Quantum free energy of scalar vibrations on a two-dimensional net with coordination 5 and 7 at T = 1/2

The infinite net has sites A and B in each cell (r₁,r₂). The bonds are A–A(0,1), A–B, A–B(1,0), A–B(0,−1), A–B(0,1), A–B(1,−1) and their translates, where a bare letter means cell 0. Each site has one displacement u, with mass 1. Bonds have energy ½κ(u − u′)², with κ = 1 on every bond. With ħ and Boltzmann's constant 1, bound W, the excess of the quantum over the classical free energy per mode.

Bounds are rounded outwards (lower ones down, upper ones up), and the gaps between them come from the printed numbers.

W is the mean of g = T ln(sinh y/y), y = √x, over the eigenvalues x = ω² of D, the matrix of force constants. As a sum of T ln(1 + x/ν²) over Matsubara frequencies ν, g(x) has derivatives of alternating sign. The absolute entries of D map the site weights (3, 2) to (37, 25), at most 25/2 times as much, so x ≤ 25/2.

Summing the squares in a row of Dᵏ gives the diagonal of D²ᵏ.
At A, D²: 7² + 7×1² = 56; D⁴: 56² + 6×11² + 10² + 6×2² + 8×1² = 3994; D⁶: 468² + 6×105² + 88² + 2×34² + 4×32² + 4×15² + 2×13² + 2×11² + 2×5² + 4² + 8×3² + 6×2² + 4×1² = 300972.
At B, D²: 5² + 5×1² = 30; D⁴: 30² + 4×11² + 10² + 2×3² + 4×2² + 10×1² = 1528; D⁶: 204² + 4×105² + 88² + 2×45² + 4×31² + 4×15² + 2×14² + 2×13² + 2×11² + 2×5² + 4² + 6×3² + 2×2² + 10×1² = 103364.

For k = 0, 1, …, the moments mₖ = ⟨xᵏ⟩ begin 1, 6, 43, 336, 2761, 23396, 202168, 1770082. The means of (25/2 − x)xᵏ begin 13/2, 32, 403/2, 1439, 22233/2, 90282.

A Gauss, Radau or Lobatto rule replaces the spectrum by a few weighted nodes with the same moments up to order K, fixing none, one or both ends of x's range as nodes. The others are the roots of a polynomial that is orthogonal under the weight which vanishes at those ends. The rule integrates a Hermite interpolant of g, whose remainder has one sign, so rules with a node at 0 give lower bounds and the others upper bounds.
K = 1: Lobatto gives (13/25) g(0) + (12/25) g(25/2), so W ≥ 0.378.
   Gauss gives g(6), so W ≤ 0.427.
K = 2: Radau gives (7/43) g(0) + (36/43) g(43/6), so W ≥ 0.4162.
   Radau gives (169/197) g(64/13) + (28/197) g(25/2) ≈ 0.3075 + 0.1122, so W ≤ 0.4197.
K = 3: Lobatto gives 0.1134 g(0) + 0.819246 g(403/64) + (668/9925) g(25/2) ≈ 0 + 0.364380 + 0.053126, so W ≥ 0.41750.
   Gauss, from the roots of 7x² − 78x + 167, gives 0.42005 g((39 − 4√22)/7) + 0.57995 g((39 + 4√22)/7) ≈ 0.09293 + 0.32507, so W ≤ 0.41800.
K = 4: Radau, from the roots of 167x² − 2118x + 5827, gives (300/5827) g(0) + 0.477474 g(4.03479) + 0.4710412 g(8.647849) ≈ 0 + 0.1432159 + 0.2746466, so W ≥ 0.417862.
   Radau, from the roots of 381x² − 3874x + 7261, gives 0.34432629 g(2.4783789) + 0.633895816 g(7.68960008) + 0.02177789 g(25/2) ≈ 0.06602043 + 0.33470354 + 0.01719008, so W ≤ 0.417915.
K = 5: Lobatto, from the roots of 21783x² − 263078x + 677015, gives 0.0438839 g(0) + 0.435480 g(3.71809) + 0.5136856 g(8.359129) + 0.00695075 g(25/2) ≈ 0 + 0.121306 + 0.291081 + 0.005486, so W ≥ 0.417873.
   Gauss, from the roots of 150x³ − 2263x² + 9252x − 8603, gives 0.1446614 g(1.317151) + 0.447870 g(4.92098) + 0.4074684 g(8.848536) ≈ 0.0152344 + 0.1604542 + 0.2421920, so W ≤ 0.417881.

Gaps are relative to the last row's midpoint, W ≈ 0.418.
K | W ≥ | W ≤ | gap/W
6 | 0.41787825 | 0.41787920 | 0.00023%
7 | 0.41787855 | 0.41787873 | 4.3×10⁻⁵%
These rules and 20 exact moments took 0.04 s. The Wigner–Kirkwood series begins 1/2 − 43/360 + 8/135 − 2761/75600 ≈ 0.4033. Over a range of T, K = 7 gives:
T | W ≥ | W ≤
2 | 0.123189 | 0.123190
1 | 0.236677 | 0.236678
1/2 | 0.417878 | 0.417879
1/4 | 0.633494 | 0.633529
1/8 | 0.82232 | 0.82284

Doubling the mass of every A changes the moments to 1, 17/4, 171/8, 1859/16, 21219/32, …, and K = 7 then gives 0.30929959 ≤ W′ ≤ 0.30929964. The reduced isotopic partition-function ratio r per A has ln r = 2(W − W′)/T, so 0.43431564 ≤ ln r ≤ 0.43431656, where Bigeleisen and Mayer's first-order formula gives 0.583.